Which orbitals give the best lower bound from a few operators: 5 electrons in 4 orbitals of NC···Cl···SCH₃ with Cl 2.98 Å from C2 and 2.17 Å from S

The reacting complex NC···Cl···SCH₃, with Cl 2.98 Å from C2 and 2.17 Å from S, in a straight line. We keep 5 electrons in 4 atom-centred combinations of ROHF/6-31G* orbitals of the doublet, and freeze the other 50. They are 1 = sp(Cl→S), 2 = p(S→Cl), 3 = pz(S), 4 = sp(C2).

Let a_p and b_p remove an up and a down electron from orbital p, and E_pq = a_p†a_q + b_p†b_q. Then H = Σ h_pq E_pq + ½ Σ (pq|rs) (E_pq E_rs − δ_qr E_ps) is defined by these rounded integrals, with h_pq = h_qp and (pq|rs) = (qp|rs) = (rs|pq). Any others are set to zero. That can drop small repulsion integrals, apart from their mean field, which we add to h. With that and the rounding, this H is only a model of the active space. Energies are in millihartree.
h11 = −1753, h22 = −1789, h33 = −1662, h44 = −1190, h12 = −253, h14 = 40, h24 = −3
(11|11) = 604, (11|22) = 326, (11|33) = 260, (11|44) = 194, (22|22) = 532, (22|33) = 441, (22|44) = 117, (33|33) = 478, (33|44) = 109, (44|44) = 661
(12|12) = 13, (13|13) = 2, (23|23) = 31
(11|12) = 26, (11|14) = 6, (22|12) = 22, (22|14) = 3, (33|12) = 6, (33|14) = 2, (44|12) = −4, (44|24) = −5

E₀ is the lowest energy of this finite-basis H for 5 electrons with total spin 1/2. ⟨H⟩ is linear in the moments γ_pq = ⟨E_pq⟩ and Γ(pq|rs) = ⟨E_pq E_rs⟩ − δ_qr γ_ps, the spin-free one- and two-electron reduced density matrices (RDMs). As H is real, we can take the state to be real, with γ_pq = γ_qp and Γ(pq|rs) = Γ(rs|pq) = Γ(qp|sr). Minimizing ⟨H⟩ over all values of the moments that meet a chosen set of necessary conditions is a semidefinite program, and gives a lower bound (the variational 2-RDM method, or bootstrap).

Our operators are the excitations E_pq, the triplet excitations M_pq = √6 b_p†a_q, the singlet pairs S_pq = b_q a_p + b_p a_q, the triplet pairs T_pq = √6 a_q a_p, the hole pairs S† and T†, and c_p = √2 a_p and c†. The square roots only clear fractions. Averaging a state over all directions of its spin leaves γ and Γ unchanged, so we always do so, for trial states too. Then γ and Γ determine the averages of our operators' products. Normal ordering gives
⟨E_pq†E_rs⟩ = δ_pr γ_qs + Γ(qp|rs)
⟨M_pq†M_rs⟩ = 3δ_pr γ_qs − Γ(qp|rs) − 2Γ(qs|rp)
⟨S_pq†S_rs⟩ = Γ(pr|qs) + Γ(ps|qr)
⟨c_p†c_q⟩ = γ_pq
For holes, replace γ_pq by 2δ_pq − γ_pq, and add 2δ_pq w_rs + 2δ_rs w_pq − δ_ps w_rq − δ_rq w_ps to each Γ(pq|rs), where w = δ − γ.

The N-representability conditions that we impose are:
- Sum rules, two for the number of electrons and one for the total spin: Σ γ_pp = 5, Σ_r Γ(pq|rr) = 4γ_pq and Σ Γ(pq|qp) = −4.
- Box bounds: 0 ≤ γ_pp ≤ 2, 0 ≤ Γ(pp|qq) ≤ 4, and any other γ is within ±1 and Γ within ±2.
- ⟨A†A⟩ ≥ 0 for each single operator A above.
- The square O†O has ⟨O†O⟩ ≥ 0 for every real combination O of the operators in a chosen basis, so that their moment matrix ⟨A†B⟩ is positive semidefinite. It has a block for each type of operator, and the constant 1 counts as type E. Complete blocks give the P (S, T), Q (S†, T†) and G (E, M) conditions.

This H is small enough to diagonalize, so we do that first. To make a trial state, we take the main kets of the exact lowest state, and optimize and round their amplitudes. This trial state, which we don't normalize, gives an upper bound. In its kets, pq creates the singlet pair a_p†b_q† + a_q†b_p†, pp creates a_p†b_p†, and a lone p creates a_p†.
ψ = 100|11 33 4⟩ + 92|12 33 4⟩ + 52|22 33 4⟩ + 9|11 33 2⟩ + 8|33 44 1⟩ − 7|11 22 4⟩ + 7|33 44 2⟩ − 5|22 33 1⟩ − 3|14 33 2⟩
Its energy is U ≈ −5704.536, and its correlation energy, counted from the determinant of its most occupied natural orbitals, is 14.1. The orbitals hold 1.24, 0.76, 2.00 and 1.00 electrons. By the gap we mean U minus the lower bound, and by a gain or loss a rise or fall of the lower bound. We also solve with complete blocks beforehand, and use that bound and E₀ to judge our progress and decide when to stop.

We start with an empty basis. The bound is then −6240.

A complete block is the same condition in any orbitals, but a few operators are not, and nor are the box bounds. We add up to 21 operators in these orbitals, and then start again in localized orbitals that span the same space. To set that budget, we made a first run in each set of orbitals, not shown here. Each could go past 10 operators while its gap was still large, but had to stop once it had 22 or more. They added 22 and 21 respectively. We took the smallest number, but at least 10. At each step we look for single operators or small groups that would rule out the current minimizer, and shortlist them, mainly by cheap estimates that use ψ. We try each candidate by solving again, and keep the one that raises the bound most per operator. Those that we show or work through are picked afterwards: the winner, and a sample that favours large gains and violations. Choices are made before rounding, and ties or very near ties are broken arbitrarily. Gains, losses and computed bounds follow from the rounded gaps, so a very small gain or loss shows as zero. Moments, matrix entries, weights and other diagnostics are each rounded from unrounded values, so they can disagree in the last digits, or show as zero when small. Numbers are computed in floating point unless they are called proved. Proved bounds are rounded outwards, and the windows between them come from the printed numbers, as do percentages. By the minimizer we mean the optimal moments, taken near their analytic centre if they aren't unique.

The dual solution is a certificate: it writes ⟨H⟩ as the bound plus nonnegative terms, such as weighted squares. A term's slack is its value in ψ, so the slacks add up to the gap and show where the bound, or ψ, falls short. In a tight certificate, an operator's square can therefore have a large weight only if the operator nearly annihilates ψ. A certificate's split into squares isn't unique, so squares that we quote in different places can come from different splits.

Step 1. The gap is 535. We try 22 candidates, and show 13.
(a) The minimizer has Γ(12|44) = 2 (0.94 in ψ; coefficient −8 in ⟨H⟩, counting every term with this moment), Γ(12|21) = −0.87 (0.57 in ψ; coefficient 13 in ⟨H⟩), γ22 = 1, γ44 = 1 and Γ(44|44) = 0. For O = E12 − 0.8 E44,
⟨O†O⟩ = [γ22 + Γ(12|21)] + 0.64[γ44 + Γ(44|44)] − 1.6Γ(12|44) = 0.13 + 0.64 − 3.20 = −2.43, against 0.47 in ψ.
Adding E12 and E44 would constrain Γ(12|44), whose box-bound term has slack 60. They gain 69.
(b) The minimizer has Γ(11|12) = −2 (0.62 in ψ; coefficient 52 in ⟨H⟩), γ11 = 1.5, γ12 = 1, Γ(11|11) = 1 and Γ(11|22) = 1.38. For O = M11 − M12,
⟨O†O⟩ = [3γ11 − 3Γ(11|11)] + [3γ22 − 2Γ(11|22) − Γ(12|21)] − 2[3γ12 − 3Γ(11|12)] = 1.50 + 1.11 − 18.00 = −15.39, against 0.3 in ψ.
Adding M11 and M12 would constrain γ12 and Γ(11|12), whose box-bound terms have slack 20 + 10 = 30. They gain 21.
(c) For O = c1† + 0.8 c2†,
⟨O†O⟩ = [2 − γ11] + 0.64[2 − γ22] − 1.6γ12 = 0.50 + 0.64 − 1.60 = −0.46, against 0.053 in ψ.
Adding c1† and c2† would constrain γ12, whose box-bound term has slack 20. They gain 95.
Gains from other candidates: E12, E21 and E44 → 104; M11, M12 and M22 → 28; M11, M12 and M41 → 36; M12 and M21 → 19; M14, M24 and M44 → 61; M23 and M32 → 40; S24 and S44 → 20; S14† and S44† → 12; S22† and S33† → 62; c1† and c4† → 29.
We keep c1† and c2†. The operator c2† + 1.3 c1† puts an electron into the bonding combination of p(S→Cl) and sp(Cl→S), φ2 + 1.3φ1 (where φ_p is orbital p), which already holds 1.97 electrons. So its square averages to only 0.086 in ψ, against 1.2 for c2† alone. The new certificate has c2† in the square of c1† + 0.79 c2†, with weight 208, and its cross terms with c2† supply −330 of the coefficient −506 of γ12 in ⟨H⟩.

Step 2. The gap is 440. We try 22 candidates, and show 9.
Terms with most slack, taking at most one from each block: 86(1 + γ14) has 79; 31(2 + Γ(23|23)) has 61.
(a) The minimizer has Γ(23|23) = −2 (−0.05 in ψ; coefficient 31 in ⟨H⟩), γ22 = 1, γ33 = 1.63, Γ(22|22) = 0 and Γ(33|33) = 1.26. For O = S22† + S33†,
⟨O†O⟩ = [4 − 4γ22 + 2Γ(22|22)] + [4 − 4γ33 + 2Γ(33|33)] + 4Γ(23|23) = 0.00 + 0.00 − 8.00 = −8.00, against 1.1 in ψ.
Adding S22† and S33† would constrain Γ(23|23), whose box-bound term has slack 61. They gain 62.
(b) The minimizer has Γ(11|12) = −2 (0.62 in ψ; coefficient 52 in ⟨H⟩), γ11 = 1.37, γ12 = 0.79, Γ(11|11) = 0.74, Γ(11|22) = 1.21 and Γ(12|21) = −0.84. For O = M11 − M12,
⟨O†O⟩ = [3γ11 − 3Γ(11|11)] + [3γ22 − 2Γ(11|22) − Γ(12|21)] − 2[3γ12 − 3Γ(11|12)] = 1.89 + 1.42 − 16.74 = −13.43, against 0.3 in ψ.
Adding M11 and M12 would constrain Γ(11|12), whose box-bound term has slack 21. They gain 18.
Gains from other candidates: E12, E21 and E44 → 93; E12 and E44 → 52; E23 and E32 → 42; M11, M12 and M42 → 24; M23 and M32 → 42; S22 and S33 → 57; S14† and S44† → 12.
We keep S22† and S33†. The new certificate has S22† in the square of S22† + 0.41 S33†, with weight 19, and its cross terms with S22† supply all of the coefficient 31 of Γ(23|23) in ⟨H⟩.

Step 3. The gap is 378. We try 22 candidates, and show 9.
(a) The minimizer has Γ(12|44) = 2 (0.94 in ψ; coefficient −8 in ⟨H⟩), Γ(12|21) = −0.84 (0.57 in ψ; coefficient 13 in ⟨H⟩), γ22 = 1, γ44 = 1 and Γ(44|44) = 0. For O = E12 − 0.8 E44,
⟨O†O⟩ = [γ22 + Γ(12|21)] + 0.64[γ44 + Γ(44|44)] − 1.6Γ(12|44) = 0.16 + 0.64 − 3.20 = −2.40, against 0.47 in ψ.
Adding E12 and E44 would constrain Γ(12|44), whose box-bound term has slack 55. They gain 52.
(b) The minimizer has Γ(12|12) = −2 (0.34 in ψ; coefficient 13 in ⟨H⟩) and γ11 = 1.37. For O = E12 + 0.9 E21 − 0.9 E44,
⟨O†O⟩ = [γ22 + Γ(12|21)] + 0.81[γ11 + Γ(12|21)] + 0.81[γ44 + Γ(44|44)] + 1.8Γ(12|12) − 3.42Γ(12|44) = 0.16 + 0.43 + 0.81 − 3.60 − 6.84 = −9.04, against 1.0 in ψ.
Adding E12, E21 and E44 would constrain Γ(12|44) and Γ(12|12), whose box-bound terms have slack 55 + 30 = 85. They gain 93.
(c) The minimizer has Γ(11|11) = 0.74 and Γ(22|22) = 0. For O = S11† + S22†,
⟨O†O⟩ = [4 − 4γ11 + 2Γ(11|11)] + [4 − 4γ22 + 2Γ(22|22)] + 4Γ(12|12) = 0.00 + 0.00 − 8.00 = −8.00, against 3.0 in ψ.
Adding S11† would constrain Γ(12|12) and Γ(13|13), whose box-bound terms have slack 30 + 4 = 34. It gains 30.
Gains from other candidates: M11 and M12 → 18; M11 and M41 → 16; M24 and M44 → 20; S11 and S22 → 26; S24 and S44 → 20; S14† and S44† → 12.
We keep E12, E21 and E44.

Step 4. The gap is 284.7. We try 23 candidates.
Terms with most slack: 86(1 + γ14) has 79; the square of S22† + 0.25 S33† with weight 21 has 27; the square of S22† with weight 20 has 26.
The off-diagonal moments that lower the minimizer's energy most, relative to ψ, are Γ(11|12) = −1.71 (0.62 in ψ; coefficient 52 in ⟨H⟩), γ14 = −1 (−0.09 in ψ; coefficient 80 in ⟨H⟩) and Γ(11|14) = −2 (−0.06 in ψ; coefficient 12 in ⟨H⟩).
As a check, we then solve for each operator not yet in block E, with these gains: the constant → 1.5; E11 → 16.2; E13 → 0.0; E14 → 4.0; E22 → 66.8; E23 → 0.0; E24 → 11.8; E31 → 0.0; E32 → 0.0; E33 → 12.7; E34 → 0.0; E41 → 0.0; E42 → 13.8; E43 → 0.0.
And for each not yet in block S†: S11† → 6.5; S12† → 9.4; S13† → 0.0; S14† → 0.0; S23† → 0.0; S24† → 0.0; S34† → 0.0; S44† → 0.0.
And for each not yet in block c†: c3† → 0.0; c4† → 17.6.
The best of these is also the best of our candidates. We keep E22, which counts the electrons in p(S→Cl). To see why E22 and E44 go together, note that E22|12 33 4⟩ = E44|12 33 4⟩. So this ket of ψ is annihilated by E22 − E44. Its square averages to 0.43 in ψ, against 0.94 for E22 alone. The new certificate has E22 in the square of E22 − 0.81 E44 − 0.26 E21 + 0.21 E12, with weight 69.

Step 5. The gap is 217.9. We try 22 candidates, and show 12.
(a) The minimizer has Γ(14|44) = 2 (−0.05 in ψ; coefficient 0 in ⟨H⟩), γ14 = −1 (−0.09 in ψ; coefficient 80 in ⟨H⟩), γ11 = 1.01, γ44 = 1.05, Γ(11|44) = 1.02, Γ(14|41) = −0.45 and Γ(44|44) = 0.09. For O = M41 + 0.9 M44,
⟨O†O⟩ = [3γ11 − 2Γ(11|44) − Γ(14|41)] + 0.81[3γ44 − 3Γ(44|44)] + 1.8[3γ14 − 3Γ(14|44)] = 1.44 + 2.33 − 16.20 = −12.43, against 4.1 in ψ.
Adding M41 and M44 would constrain γ14 and Γ(14|44), whose box-bound terms have slack 79 + 3 = 82. They gain 8.8.
(b) The minimizer has Γ(11|14) = −2 (−0.06 in ψ; coefficient 12 in ⟨H⟩) and Γ(11|11) = 0.02. For O = E14 + 0.9 E11,
⟨O†O⟩ = [γ44 + Γ(14|41)] + 0.81[γ11 + Γ(11|11)] + 1.8[γ14 + Γ(11|14)] = 0.60 + 0.83 − 5.40 = −3.97, against 1.7 in ψ.
Adding E11 and E14 would constrain γ14, Γ(11|14), Γ(14|22), γ24 and Γ(14|44), whose box-bound terms have slack 79 + 20 + 9 + 6 + 3 = 117. They gain 45.5, and separately they gain 18.2 and 10.3.
Gains from other candidates: E11 → 18.2; E24 → 8.0; E33 → 3.8; E42 → 12.8; M11 and M41 → 14.3; M24 and M44 → 11.8; S24 and S44 → 17.4; S11† → 4.6; S12† → 6.1; S14† and S44† → 11.9.
We keep E11 and E14. The operator E11 − 1.3 E12 takes an electron from the antibonding combination of sp(Cl→S) and p(S→Cl), φ1 − 1.3φ2, which holds only 0.03 electrons. So its square averages to only 0.12 in ψ, against 1.9 for E11 alone. The new certificate has E11 in the square of E22 − 0.61 E11 − 0.55 E44 + 0.49 E12 − 0.15 E14 + …, with weight 43, and its cross terms with E11 supply 8.0 of the coefficient 12 of Γ(11|14) in ⟨H⟩.

In tables, O combines the new operators, and perhaps some already in the basis, so that its square has a negative average at the minimizer.

Step 6. The gap is 172.4. We try 22 candidates, and show 6.
Slack in each block or other part of the certificate, leaving out any that rounds to zero: box bounds 119, single operators 26, E 21, c† 6.
Terms with most slack: 88(1 + γ14) has 80; the square of S11† with weight 64 has 23; 10(2 − Γ(24|44)) has 20.
Off the diagonal, the energy is lowered most by γ14 = −1 (−0.09 in ψ; coefficient 80 in ⟨H⟩), Γ(24|44) = 2 (−0.04 in ψ; coefficient −10 in ⟨H⟩), Γ(12|12) = −0.28 (0.34 in ψ; coefficient 13 in ⟨H⟩) and Γ(11|12) = 0.46 (0.62 in ψ; coefficient 52 in ⟨H⟩).
add | O | ⟨O†O⟩ | in ψ | gain
1 | E12 + 0.9 E21 − 1.4 | −0.58 | 0.39 | 41.7
E33 | E12 + 0.9 E21 − 0.9 E33 | −1.7 | 0.24 | 41.7
E42 | E42 − 0.8 E44 | −4.2 | 1.0 | 21.3
M24, M44 | M24 + 0.9 M44 | −6.4 | 4.5 | 11.9
S24, S44 | S24 − S44 | −8.0 | 0.51 | 20.0
S11† | S11† + S33† | −8.0 | 0.27 | 8.8
We keep the constant.

Steps 7 to 15, showing only what we keep:
step | gap | add | O | ⟨O†O⟩ | in ψ | gain
7 | 130.7 | E41 | E41 + E44 | −1.8 | 1.4 | 67.4
8 | 63.3 | E42 | E42 − 0.8 E44 | −3.1 | 1.0 | 21.2
9 | 42.1 | E24 | E24 + 0.8 E14 | −0.88 | 0.10 | 14.6
10 | 27.50 | M12, M22 | M12 + 0.4 M22 | −0.22 | 0.049 | 8.17
11 | 19.33 | M21 | M22 − 0.8 M21 + 0.7 M12 | −0.62 | 0.12 | 8.48
12 | 10.85 | S11† | S11† + S33† | −7.7 | 0.27 | 3.94
13 | 6.91 | S12† | S33† + 0.8 S12† + 0.8 S22† | −0.19 | 0.003 | 1.82
14 | 5.09 | M24 | M21 − M22 + 0.2 M24 | −0.12 | 0.029 | 1.19
15 | 3.90 | M42 | M12 + 0.5 M22 − 0.2 M42 | −0.065 | 0.024 | 1.45

With 21 operators added, the bound is −5706.984 and the gap is 2.448.

The sum-of-squares certificate for the conditions that we chose, rounded to rational numbers and verified in exact arithmetic, proves E₀ ≥ −5706.985. These are some of its main squares:
weight | operator | slack
67 | E11 − 0.64 E12 + 0.39 E21 − 0.77 + … | 0.09
51 | M22 + 0.8 M12 − 0.53 M21 − 0.08 M24 + … | 0.15
23 | S12† + 0.94 S22† | 0.10
The operator E12 − 0.8 E11 takes an electron from the antibonding combination of p(S→Cl) and sp(Cl→S), φ2 − 0.8φ1, which holds only 0.04 electrons. So its square averages to only 0.066 in ψ, against 1.3 for E12 alone.

With the trial state, we have proved −5706.985 ≤ E₀ ≤ −5704.536, a window of 2.449, or 17% of ψ's correlation energy. Our earlier diagonalization gave E₀ ≈ −5704.567, so the lower bound is off by 2.418 and the upper by 0.031.

Now take localized orbitals. In terms of the first set of orbitals χ, they are:
1 = σ(Cl–S) ≈ 0.80χ1 + 0.60χ2 − 0.07χ4
2 = p(S) ≈ χ3
3 = sp(C2) ≈ 0.09χ2 + χ4
4 = σ*(Cl–S) ≈ 0.61χ1 − 0.79χ2 + 0.06χ4
The integrals are rounded afresh, so E₀ may change a little:
h11 = −2009, h22 = −1662, h33 = −1194, h44 = −1529, h13 = −31, h14 = 83, h34 = 50
(11|11) = 521, (11|22) = 330, (11|33) = 167, (11|44) = 423, (22|22) = 478, (22|33) = 112, (22|44) = 368, (33|33) = 651, (33|44) = 154, (44|44) = 413
(12|12) = 13, (13|13) = 5, (14|14) = 111, (24|24) = 20, (34|34) = 4
(11|13) = 25, (11|14) = 42, (11|34) = −9, (22|13) = 21, (22|14) = −88, (22|34) = −19, (33|13) = −36, (33|14) = 34, (33|34) = 37, (44|13) = 22, (44|14) = −17, (44|34) = −14
(12|24) = −14, (13|14) = −5, (13|34) = −3, (14|34) = 11, (23|24) = −2

As before, we first diagonalize H, solve with complete blocks, and make a trial state:
ψ = 50|11 22 3⟩ − 6|22 44 3⟩ − 2|11 44 3⟩ + |22 44 1⟩
Its energy is U ≈ −5703.516, and its correlation energy, counted from its first ket, is 13.5. The orbitals hold 1.97, 2.00, 1.00 and 0.03 electrons.

With the same starting basis, the bound is −7628.

Step 1. The gap is 1924. We try 22 candidates, and show 10.
(a) The minimizer has Γ(14|22) = 2 (0.00 in ψ; coefficient −176 in ⟨H⟩), γ14 = −1 (0.00 in ψ; coefficient 166 in ⟨H⟩), Γ(12|24) = 2 (0.00 in ψ; coefficient −28 in ⟨H⟩), γ11 = 2, γ44 = 0, Γ(11|22) = 4, Γ(12|21) = −2, Γ(22|44) = 0 and Γ(24|42) = 0. For O = M21 + M24,
⟨O†O⟩ = [3γ11 − 2Γ(11|22) − Γ(12|21)] + [3γ44 − 2Γ(22|44) − Γ(24|42)] + 2[3γ14 − Γ(12|24) − 2Γ(14|22)] = 0.00 + 0.00 − 18.00 = −18.00, against less than 0.1 in ψ.
Adding M21 and M24 would constrain Γ(14|22), Γ(12|24) and γ14, whose box-bound terms have slack 276 + 56 + 15 = 347. They gain 247.
(b) The minimizer has Γ(14|43) = −2 (0.00 in ψ; coefficient 22 in ⟨H⟩), Γ(14|33) = −2 (0.00 in ψ; coefficient 68 in ⟨H⟩), Γ(33|34) = −2 (0.00 in ψ; coefficient 74 in ⟨H⟩), γ33 = 1, γ34 = 0, Γ(14|41) = 0, Γ(33|33) = 0 and Γ(34|43) = 0. For O = E14 + E34 + 0.9 E33,
⟨O†O⟩ = [γ44 + Γ(14|41)] + [γ44 + Γ(34|43)] + 0.81[γ33 + Γ(33|33)] + 2Γ(14|43) + 1.8Γ(14|33) + 1.8[γ34 + Γ(33|34)] = 0.00 + 0.00 + 0.81 − 4.00 − 3.60 − 3.60 = −10.39, against 0.9 in ψ.
Adding E14, E33 and E34 would constrain Γ(14|33), Γ(33|34) and Γ(14|43), whose box-bound terms have slack 212 + 198 + 44 = 454. They gain 340.
(c) The minimizer has Γ(14|44) = −2 (0.00 in ψ; coefficient −34 in ⟨H⟩) and Γ(13|14) = 2 (0.00 in ψ; coefficient −10 in ⟨H⟩). For A = M14, B = M44 and C = M31,
⟨A†A⟩ = 3γ44 − 2Γ(11|44) − Γ(14|41) = 0
⟨A†B⟩ = −3Γ(14|44) = 6, ⟨B†B⟩ = 3γ44 − 3Γ(44|44) = 0
⟨A†C⟩ = −3Γ(13|14) = −6, ⟨B†C⟩ = −Γ(13|44) − 2Γ(14|43) = 6, ⟨C†C⟩ = 3γ11 − 2Γ(11|33) − Γ(13|31) = 3
So O = A − B + 0.9C has ⟨O†O⟩ = −31, against 2.5 in ψ.
Adding M14, M31 and M44 would constrain Γ(14|43), Γ(13|44), Γ(13|14) and Γ(14|44), whose box-bound terms have slack 44 + 41 + 20 + 8 = 113. They gain 98.
Gains from other candidates: M12 and M42 → 192; M14, M34 and M44 → 106; S11 and S14 → 221; S12 and S24 → 107; S13 and S33 → 217; S12† and S24† → 142; S13† and S33† → 336.
We keep S13† and S33†. Since S13† puts an electron into the nearly full σ(Cl–S), it nearly annihilates ψ, and its square averages to only 0.015 there. The new certificate has S13† in the square of S33† − S13†, with weight 29.

Step 2. The gap is 1588. We try 22 candidates, and show 13.
Terms with most slack: 138(2 − Γ(14|22)) has 276; 122(2 + Γ(11|14)) has 244.
(a) The minimizer has Γ(11|14) = −2 (0.00 in ψ; coefficient 84 in ⟨H⟩), Γ(11|11) = 2, Γ(11|44) = 0 and Γ(14|41) = 0. For O = S14 + 0.6 S11,
⟨O†O⟩ = [Γ(11|44) + Γ(14|41)] + 0.72Γ(11|11) + 2.4Γ(11|14) = 0.00 + 1.44 − 4.80 = −3.36, against 1.4 in ψ.
Adding S11 and S14 would constrain Γ(11|14), whose box-bound term has slack 244. They gain 222.
(b) The minimizer has Γ(14|43) = −2 (0.00 in ψ; coefficient 22 in ⟨H⟩) and Γ(11|14) = −2 (0.00 in ψ; coefficient 84 in ⟨H⟩). For A = E14, B = E34, C = E11 and D = E22,
⟨A†A⟩ = γ44 + Γ(14|41) = 0
⟨A†B⟩ = Γ(14|43) = −2, ⟨B†B⟩ = γ44 + Γ(34|43) = 0
⟨A†C⟩ = γ14 + Γ(11|14) = −3, ⟨B†C⟩ = Γ(11|34) = −2, ⟨C†C⟩ = γ11 + Γ(11|11) = 4
⟨A†D⟩ = Γ(14|22) = 2, ⟨B†D⟩ = Γ(22|34) = 2, ⟨C†D⟩ = Γ(11|22) = 4, ⟨D†D⟩ = γ22 + Γ(22|22) = 4
So O = A + 0.9B + 0.8C − 0.7D has ⟨O†O⟩ = −17, against 0.1 in ψ.
Adding E11, E14, E22 and E34 would constrain Γ(14|22), Γ(11|14), Γ(14|43), Γ(22|34) and 2 more, whose box-bound terms have slack 276 + 244 + 44 + 26 + 29 = 619. They gain 619.
(c) The minimizer has Γ(33|34) = −2 (0.00 in ψ; coefficient 74 in ⟨H⟩), γ33 = 1, γ34 = 0, γ44 = 0, Γ(33|33) = 0, Γ(33|44) = 0 and Γ(34|43) = 0. For O = S33† + 0.9 S34†,
⟨O†O⟩ = [4 − 4γ33 + 2Γ(33|33)] + 0.81[2 − γ33 − γ44 + Γ(33|44) + Γ(34|43)] + 1.8[2Γ(33|34) − 2γ34] = 0.00 + 0.81 − 7.20 = −6.39, against 0.80 in ψ.
Adding S34† would constrain Γ(14|33), Γ(33|34), γ14 and Γ(13|34), whose box-bound terms have slack 212 + 198 + 15 + 12 = 437. It gains 125.
Gains from other candidates: E14, E33 and E34 → 341; M11 and M13 → 14; M11, M13 and M41 → 260; M11 and M41 → 228; M21 and M24 → 248; M22 and M41 → 78; S12 and S24 → 108; S11† → 24; S11†, S34† and S44† → 425; S14† → 12.
We keep E11, E14, E22 and E34. The new certificate has E22 in the square of E14 − 0.33 E22 + 0.21 E11 + 0.08 E34, with weight 243, and its cross terms with E22 supply −160 of the coefficient −176 of Γ(14|22) in ⟨H⟩.

Step 3. The gap is 969. We try 22 candidates, and show 9.
Slack by part: box bounds 940, single operators 5, E 24.
Terms with most slack: 99(2 + Γ(33|34)) has 198; 111(2 + Γ(14|14)) has 196; 84(2 + Γ(14|33)) has 169.
(a) The minimizer has Γ(14|33) = −2 (0.00 in ψ; coefficient 68 in ⟨H⟩), Γ(33|34) = −2 (0.00 in ψ; coefficient 74 in ⟨H⟩), γ33 = 1, γ34 = 0.17, γ44 = 0.03, Γ(14|41) = 0.03, Γ(14|43) = 0.04, Γ(33|33) = 0 and Γ(34|43) = 0. For O = E33 + 0.9 E14 + 0.8 E34,
⟨O†O⟩ = [γ33 + Γ(33|33)] + 0.81[γ44 + Γ(14|41)] + 0.64[γ44 + Γ(34|43)] + 1.8Γ(14|33) + 1.6[γ34 + Γ(33|34)] + 1.44Γ(14|43) = 1.00 + 0.05 + 0.02 − 3.60 − 2.93 + 0.06 = −5.40, against 1.0 in ψ.
Adding E33 would constrain Γ(33|34) and Γ(14|33), whose box-bound terms have slack 198 + 169 = 367. It gains 341.
(b) The minimizer has Γ(14|14) = −2 (−0.24 in ψ; coefficient 111 in ⟨H⟩), Γ(11|11) = 1.94 and Γ(44|44) = 0. For O = S44 + 0.6 S11,
⟨O†O⟩ = 2Γ(44|44) + 0.72Γ(11|11) + 2.4Γ(14|14) = 0.00 + 1.40 − 4.80 = −3.40, against 0.92 in ψ.
Adding S11 and S44 would constrain Γ(14|14), whose box-bound term has slack 196. They gain 178.
(c) The minimizer has Γ(11|13) = −2 (0.00 in ψ; coefficient 50 in ⟨H⟩), γ13 = 0.67 (0.00 in ψ; coefficient −62 in ⟨H⟩), γ11 = 1.97, Γ(11|33) = 1.97 and Γ(13|31) = −1. For O = S11† + S13†,
⟨O†O⟩ = [4 − 4γ11 + 2Γ(11|11)] + [2 − γ11 − γ33 + Γ(11|33) + Γ(13|31)] + 2[2Γ(11|13) − 2γ13] = 0.00 + 0.00 − 10.68 = −10.68, against 0.1 in ψ.
Adding S11† would constrain Γ(11|13) and Γ(13|13), whose box-bound terms have slack 11 + 10 = 21. It gains 24.
Gains from other candidates: E13, E31 and E41 → 335; E43 → 53; M14 and M41 → 192; S33 and S34 → 198; S11† and S44† → 261; S34† → 110.
We keep E33, which counts the electrons in sp(C2). Note that E33|11 22 3⟩ = 0.5 E22|11 22 3⟩. So this ket of ψ is annihilated by E33 − 0.5 E22. Its square averages to 0.002 in ψ, against 1.0 for E33 alone. The new certificate has E33 in the square of E14 + 0.94 E34 + 0.85 E33 − 0.58 E22 + …, with weight 49, and its cross terms with E33 supply 79 of the coefficient 100 of γ34 in ⟨H⟩.

Step 4. The gap is 628. We try 22 candidates, and show 7.
Off the diagonal, the energy is lowered most by Γ(14|14) = −2 (−0.24 in ψ; coefficient 111 in ⟨H⟩), Γ(11|13) = −2 (0.00 in ψ; coefficient 50 in ⟨H⟩) and Γ(14|44) = 2 (0.00 in ψ; coefficient −34 in ⟨H⟩).
add | O | ⟨O†O⟩ | in ψ | gain
E41 | E14 + 0.6 E41 | −1.7 | 0.45 | 246
E44 | E14 − E44 | −4.0 | 0.09 | 80
M14, M41 | M14 − 0.6 M41 | −5.0 | 1.4 | 197
S11, S44 | S44 + 0.6 S11 | −3.4 | 0.92 | 179
S11† | S11† + S13† | −11 | 0.1 | 23
S14† | S14† − S33† | −8.0 | <0.01 | 28
S44† | S13† + 0.6 S44† | −3.4 | 1.4 | 50
We keep E41, which moves an electron from σ(Cl–S) to σ*(Cl–S). The new certificate has E41 in the square of E14 − 0.39 E22 + 0.3 E41 + 0.29 E11 + …, with weight 184, and its cross terms with E41 supply all of the coefficient 111 of Γ(14|14) in ⟨H⟩.

Steps 5 to 14, showing only what we keep:
step | gap | add | O | ⟨O†O⟩ | in ψ | gain
5 | 382 | 1 | E34 + 0.4 E11 + 0.4 E41 − 1 | −1.1 | 0.37 | 73
6 | 309 | E13 | E13 − E14 | −4.1 | 0.04 | 70
7 | 239.3 | E21, E24, E42 | E21 − E24 − 0.7 E42 | −8.7 | 0.86 | 141.9
8 | 97.4 | E12 | E12 + E21 | −3.9 | 0.05 | 32.4
9 | 65.0 | E43 | E13 − 0.8 E43 | −2.5 | 0.64 | 23.1
10 | 41.9 | E23 | E23 − E24 | −3.9 | <0.01 | 15.6
11 | 26.29 | E31 | E13 + 0.8 E31 | −2.5 | 0.65 | 11.34
12 | 14.95 | S11†, S44† | S11† + 0.8 S33† + 0.3 S44† | −0.73 | 0.13 | 9.85
13 | 5.10 | S22† | S22† + 0.7 S11† + 0.2 S44† | −0.26 | 0.023 | 1.91
14 | 3.19 | S14† | S14† − S22† + 0.7 S11† | −0.060 | 0.0076 | 0.87

With 21 operators added, the bound is −5705.832 and the gap is 2.316.

The sum-of-squares certificate for the conditions that we chose, rounded to rational numbers and verified in exact arithmetic, proves E₀ ≥ −5705.832. These are some of its main squares:
weight | operator | slack
149 | S11† + 0.16 S14† + 0.12 S44† + 0.05 S22† + … | 0.001
147 | E14 − 0.41 E22 + 0.12 E41 + 0.74 + … | 0.56
45 | S22† − 0.23 S14† + 0.06 S44† + … | 0.09
Note that S11†|22 44 3⟩ = S44†|11 22 3⟩. These kets have amplitudes −6 and 50 in ψ, so they cancel in S11† + 0.12 S44†. Its square averages to 0 in ψ, against 0.057 for S11† alone.

With the trial state, we have proved −5705.832 ≤ E₀ ≤ −5703.515, a window of 2.317, or 17% of ψ's correlation energy. Our earlier diagonalization gave E₀ ≈ −5703.814, so the lower bound is off by 2.018 and the upper by 0.299.

Each set of orbitals has its own trial state, and complete blocks would leave them gaps of 0.162 and 0.418. So to compare them, we give how far each gap is above that:
operators added, at most | atom-centred orbitals | localized orbitals
0 | 535 | 1924
4 | 378 | 1588
8 | 217.7 | 382
13 | 41.9 | 97.0
17 | 10.69 | 14.53
21 | 2.286 | 1.898